The Ising ferromagnet in a field on the simple cubic lattice, from its Lee–Yang zeros

The infinite simple cubic lattice has a site at each integer (r₁,r₂,r₃). Bonds join sites that differ by (1,0,0), (0,1,0) or (0,0,1). Relative to all spins up, each bond of unlike spins has weight u = e^(−2βJ) = 3/4, and each down spin z = e^(−2βh) = 1/3. Bound p = lim (ln Z)/N per site.

Bounds, including that on the zeros' angle, are rounded outwards (lower ones down, upper ones up). Gaps come from the printed numbers.

By Lee and Yang all zeros lie at z = e^(iθ), so p is the mean of g(x) = ½ ln(4/9 + (1/3)x) over x = 2 − 2cos θ in [0, 4], and g's derivatives alternate in sign. The cluster expansion p = Σ bₖzᵏ gives cₖ = ⟨cos kθ⟩ = −k bₖ, and then ⟨x⟩ = 2 − 2c₁, ⟨x²⟩ = 6 − 8c₁ + 2c₂, and so on.

A cell has one site of coordination 6, three bonds, no triangles and three four-rings. Expanding the density of down spins on Weitz's tree of self-avoiding walks gives:
b₁ = u⁶, so c₁ = −729/4096
b₂ = 3u¹⁰ − (7/2)u¹², so c₂ ≈ −0.1161
b₃ = 15u¹⁴ − 36u¹⁶ + (64/3)u¹⁸, so c₃ ≈ −0.08018
b₄ = 3u¹⁶ + 83u¹⁸ − (657/2)u²⁰ + 405u²² − (651/4)u²⁴, so c₄ ≈ −0.06158
b₅ = 48u²⁰ + 426u²² − 2804u²⁴ + 5532u²⁶ − 4608u²⁸ + (7031/5)u³⁰, so c₅ ≈ −0.04546
b₆ = 18u²² + 496u²⁴ + 1575u²⁶ − (44289/2)u²⁸ + 64574u³⁰ − 84738u³² + 53370u³⁴ − (39452/3)u³⁶, so c₆ ≈ −0.03361
The next cₖ are about −0.0230, −0.0141.

For k = 0, 1, …, the moments mₖ = ⟨xᵏ⟩ begin 1, 4825/2048, then about 7.19153, 24.1060, 84.5891, 304.951. The means of (4 − x)xᵏ begin 3367/2048, then about 2.23229, 4.66018, 11.8347, 33.4051. These means, and the rules and series below, use the unrounded cₖ.

A Gauss, Radau or Lobatto rule replaces the spectrum by a few weighted nodes with the same moments up to order K, fixing none, one or both ends of x's range as nodes. The others are the roots of a polynomial that is orthogonal under the weight which vanishes at those ends. The rule integrates a Hermite interpolant of g, whose remainder has one sign, so rules with a node at 0 give lower bounds and the others upper bounds.
K = 1: Lobatto gives 0.4110 g(0) + 0.5890 g(4) ≈ −0.167 + 0.169, so p ≥ 0.002.
   Gauss gives g(2.356), so p ≤ 0.104.
K = 2: Radau gives 0.22819 g(0) + 0.77181 g(3.0525) ≈ −0.093 + 0.147, so p ≥ 0.054.
   Radau gives 0.6222 g(1.358) + 0.3778 g(4) ≈ −0.034 + 0.109, so p ≤ 0.075.
K = 3: Lobatto gives 0.1437 g(0) + 0.5591 g(2.088) + 0.2972 g(4) ≈ −0.0583 + 0.0367 + 0.0855, so p ≥ 0.0639.
   Gauss, from the roots of x² − 4.365024x + 3.092274, gives 0.432914 g(0.889808) + 0.56709 g(3.4752) ≈ −0.064870 + 0.133771, so p ≤ 0.0690.
K = 4: Radau, from the roots of x² − 5.10984x + 5.36581, gives 0.09668 g(0) + 0.4294 g(1.477) + 0.47395 g(3.6328) ≈ −0.0392 − 0.0140 + 0.1194, so p ≥ 0.0662.
   Radau, from the roots of x² − 3.3803x + 1.7552, gives 0.3222 g(0.6407) + 0.44567 g(2.7396) + 0.2321 g(4) ≈ −0.0674 + 0.0681 + 0.0668, so p ≤ 0.0675.

Gaps are relative to the last row's midpoint, p ≈ 0.0670.
K | p ≥ | p ≤ | gap/p
5 | 0.06679 | 0.06714 | 0.52%
6 | 0.066947 | 0.067042 | 0.14%
7 | 0.066989 | 0.067016 | 0.040%
8 | 0.0670009 | 0.0670085 | 0.011%
These rules and 8 exact moments took 2 s. The cluster expansion begins with about 0.05933 + 0.006453 + 0.0009899 + 0.0001901 ≈ 0.06696. Over a range of z, K = 8 gives:
z | p ≥ | p ≤
1/10 | 0.018406 | 0.018407
1/4 | 0.048612 | 0.048613
1/3 | 0.067000 | 0.067009
1/2 | 0.10805 | 0.10830
3/4 | 0.1810 | 0.1874
9/10 | 0.222 | 0.250

The magnetization is M = ⟨(8/9)/(4/9 + (1/3)x)⟩. That function's derivatives have the opposite signs, so the K = 8 rules swap sides and give 0.84753 ≤ M ≤ 0.84767. The lowest node of the upper rule for p, x = 0.286, proves that zeros come within 0.542 radians of z = 1.